The best shape of cluster for the t–J–V model on the cubic lattice of linked octahedra at n = 2/3

Spin-½ electrons move on an infinite three-dimensional lattice with sites A, B, C, D, E and F in each cell, and the operators c are projected so that no site is doubly occupied. Each cell's bonds, with the far end's cell offset in brackets, are of two types:
  α: A–B, A–C, A–E, A–F, B–C, B–D, B–F, C–D, C–E, D–E, D–F, E–F
  β: A–D(1,0,0), B–E(0,1,0), C–F(0,0,1)
Each site has five bonds.

  H = Σ_bonds [−t T_ij + V n_i n_j + J(S_i·S_j − (1/4) n_i n_j)],

with T_ij = Σ_σ (c†_iσ c_jσ + h.c.), n_i = n_i↑ + n_i↓ and S_i the spin at i. Here t = −1, V = 0.5 and J = 2. There are n = 2/3 electrons per site, or 4 per cell, and e is the ground-state energy per site.

Which of these clusters of eight sites gives the highest lower bound on e? Sites are named by position, so B100 is site B of cell (1,0,0).
  (a) A000 A100 B100 D100 A200 B200 D200 D300
  (b) A000 B000 A010 B010 E010 E020 D110 E110
  (c) A000 B000 C000 A001 F001 E010 D100 D101
  (d) A000 B000 C000 A001 C001 F001 E010 D100
  (e) A000 B000 C000 D000 B001 F001 E010 D100
  (f) A000 B000 C000 D000 E000 A001 D001 F001
  (g) A000 B000 C000 D000 E000 F000 A001 F001
  (h) A000 A100 B100 C100 D100 E100 F100 D200
  (i) A000 B000 C000 D000 E000 F000 F001 E010

Bounds are rounded outwards (lower ones down, upper ones up). Gaps come from the printed numbers.

Averaging a ground state over the lattice's symmetries keeps its energy and gives equivalent terms equal means. All sites are equivalent. So if a cluster operator h has the same total coefficient, for each type of term, as one cell of H − μ Σ n_i, then 6e − 4μ = ⟨h⟩, which is at least the lowest level λ of h over all sectors of particle number and Sᶻ. Each bound has its own best μ, and a cluster's means refer to a mixture of the lowest states of h with the right density. A cell has twelve α bonds and three β bonds, so with the sites numbered as listed, equal weights are:
cluster | bonds | shape | weight of a bond (α, β) | of a site
(a) | α 23 34 56 67, β 14 27 58 | path | 3, 1 | 3/4
(b) | α 12 34 35 78, β 25 37 46 | tree | 3, 1 | 3/4
(c) | α 12 13 23 45, β 17 26 35 48 | triangle, five dangling sites | 3, 3/4 | 3/4
(d) | α 12 13 23 45 46, β 18 27 36 | triangle, five dangling sites | 12/5, 1 | 3/4
(e) | α 12 13 23 24 34 56, β 18 27 36 | two triangles, four dangling sites | 2, 1 | 3/4
(f) | α 12 13 15 23 24 34 35 45 68 78, β 38 | four triangles, three dangling sites | 6/5, 3 | 3/4
(g) | α 12 13 15 16 23 24 26 34 35 45 46 56 78, β 38 | eight triangles, two dangling sites | 12/13, 3 | 3/4
(h) | α 23 24 26 27 34 35 37 45 46 56 57 67, β 15 28 | eight triangles, two dangling sites | 1, 3/2 | 3/4
(i) | α 12 13 15 16 23 24 26 34 35 45 46 56, β 28 37 | eight triangles, two dangling sites | 1, 3/2 | 3/4

Upper bounds come from trial states. Uncorrelated sites, filled at random, have energy 0. A Fermi sea with one fixed spin direction on each site in a doubled cell (hardly any net spin, densities that differ by up to 0.52 on equivalent sites) gives e ≤ −0.8414. Separate rods holding 13/15 of the bonds, in matrix-product states of bond dimension 50, give e ≤ −1.1458. A gap is the distance from a lower bound to −1.1458, relative to the energy 1.1458 gained over the uncorrelated sites.

Each bound is at its best μ. N lists the particle numbers in one optimal mixture, with uncertified probabilities.
cluster | equal weights | optimized weights | gap | N | seconds
(a) | −2.4973 | −2.4516 | 114% | 5 (0.67), 6 (0.33) | 0.7
(b) | −2.5891 | −2.4011 | 110% | 5 (0.67), 6 (0.33) | 1
(c) | −2.1175 | −1.7957 | 57% | 3 (0.06), 4 (0.16), 5 (0.31), 6 (0.33), 7 (0.14) | 1
(d) | −2.1079 | −1.7954 | 57% | 3 (0.07), 4 (0.07), 5 (0.33), 6 (0.52), 7 (0.01) | 1
(e) | −1.8814 | −1.6154 | 41% | 4 (0.01), 5 (0.65), 6 (0.34) | 2
(f) | −1.7818 | −1.5213 | 33% | 4 (0.16), 5 (0.35), 6 (0.49) | 0.7
(g) | −1.6237 | −1.4451 | 26% | 4 (0.03), 5 (0.61), 6 (0.36) | 0.9
(h) | −1.4796 | −1.4228 | 24% | 5 (0.659), 6 (0.337), others (0.004) | 0.5
(i) | −1.5042 | −1.4053 | 23% | 4 (0.25), 5 (0.17), 6 (0.58) | 0.8

Cluster (i) is best after optimization, while with equal weights (h) is best. Here a cluster with more bonds always gives the better optimized bound. Reweighting helps (c) most, by 0.3218.

The weights of (a), at μ = −1, round to
  h = 7.19(T_23 + T_67)/2 + 4.81(T_34 + T_56)/2 + 1.13(T_14 + T_58)/2 + 1.87 T_27 + 13.77(S_2·S_3 + S_6·S_7)/2 + 10.23(S_3·S_4 + S_5·S_6)/2 + 2.31(S_1·S_4 + S_5·S_8)/2 + 3.69 S_2·S_7 + 0.07(n_1 + n_8)/2 + 1.37(n_2 + n_7)/2 + 3.52(n_3 + n_6)/2 + 1.04(n_4 + n_5)/2.
With 0, 1, 2, … electrons the lowest levels are about 0.00, −4.05, −7.47, −9.16, −10.680, −10.709, −10.710, −9.70, −8.03. The proved minimum gives e ≥ [−10.7101 − 1 × 4]/6 ≥ −2.4517. A separate certificate, not shown, has less rounded coefficients, and its own minimum over all particle numbers gives −2.4516.

The weights of (h), at μ = −0.68, round to
  h = 8.71(T_23 + T_24 + T_26 + T_27 + T_35 + T_45 + T_56 + T_57)/8 + 3.29(T_34 + T_37 + T_46 + T_67)/4 + 3(T_15 + T_28)/2 + 18.07(S_2·S_3 + S_2·S_4 + S_2·S_6 + S_2·S_7 + S_3·S_5 + S_4·S_5 + S_5·S_6 + S_5·S_7)/8 + 5.93(S_3·S_4 + S_3·S_7 + S_4·S_6 + S_6·S_7)/4 + 6(S_1·S_5 + S_2·S_8)/2 + 0.56(n_1 + n_8)/2 + 2.26(n_2 + n_5)/2 + 1.26(n_3 + n_4 + n_6 + n_7)/4.
The levels are about 0.00, −2.13, −4.13, −4.97, −5.819, −5.818, −5.815, −5.16, −3.65. The proved minimum gives e ≥ [−5.8192 − 0.68 × 4]/6 = −1.4232. A separate certificate with less rounded coefficients gives −1.4228.

For (i), at μ = −0.58, h is the sum over rows of the coefficient times the average of the operators.
operators | equal share | mean at equal shares (uncertified) | optimized coefficient, rounded
T_ij on α bonds, total 12:
  T_12, T_13, T_24, T_34 | 1/3 | −0.29 | 4.5
  T_15, T_16, T_45, T_46 | 1/3 | −0.52 | 3.05
  T_23 | 1/12 | −0.06 | 1.92
  T_26, T_35 | 1/6 | −0.14 | 1.94
  T_56 | 1/12 | 0.25 | 0.59
S_i·S_j on α bonds, total 24:
  S_1·S_2, S_1·S_3, S_2·S_4, S_3·S_4 | 1/3 | −0.02 | 10.81
  S_1·S_5, S_1·S_6, S_4·S_5, S_4·S_6 | 1/3 | −0.05 | 3.61
  S_2·S_3 | 1/12 | −0.15 | 5
  S_2·S_6, S_3·S_5 | 1/6 | −0.14 | 4.28
  S_5·S_6 | 1/12 | −0.38 | 0.3
n_i, total 3.48:
  n_1, n_4 | 1/4 | 0.36 | 0.2
  n_2, n_3 | 1/4 | 0.82 | 2.7
  n_5, n_6 | 1/4 | 0.76 | 0.17
  n_7, n_8 | 1/4 | 0.72 | 0.41
The terms that leave no choice add 3(T_28 + T_37)/2 + 6(S_2·S_8 + S_3·S_7)/2.
The levels are about 0.00, −2.12, −4.46, −5.45, −6.111, −6.112, −6.113, −5.51, −4.37. The proved minimum gives e ≥ [−6.1134 − 0.58 × 4]/6 ≥ −1.4056. A separate certificate with less rounded coefficients gives −1.4053. Equal weights let ⟨T_56⟩ exceed ⟨T_15⟩ by 0.77, and the optimum brings both to about −0.27.

The gap 0.2595 of (i) splits among the terms of H by the difference of their uncertified means:
term | coefficient per site | mean in the bound | in the best trial state | part of the gap
T_ij on α bonds | 2 | −0.2701 | −0.2510 | 0.038
T_ij on β bonds | 0.5 | −0.5279 | −0.1107 | 0.209
S_i·S_j on α bonds | 4 | −0.0923 | −0.1441 | −0.207
S_i·S_j on β bonds | 1 | −0.2316 | −0.0121 | 0.220

Two shapes can share H, each adding its own λ. Pairing (i) with (a), (b), (c), (d), (e), (f), (g) or (h) gains nothing at this precision.

Result: −1.4053 ≤ e ≤ −1.1458, a gap of 23%. The lower bound comes from the separate certificate for cluster (i). The best mean-field energy found, −0.8414, is too high by 0.3044 to 0.5639.

With J and V set to zero, the optimized bounds become (a) −1.4388, (b) −1.4259, (c) −1.3876, (d) −1.3853, (e) −1.1475, (f) −1.0654, (g) −1.0331, (h) −1.0126 and (i) −0.9983, so the lead is unchanged.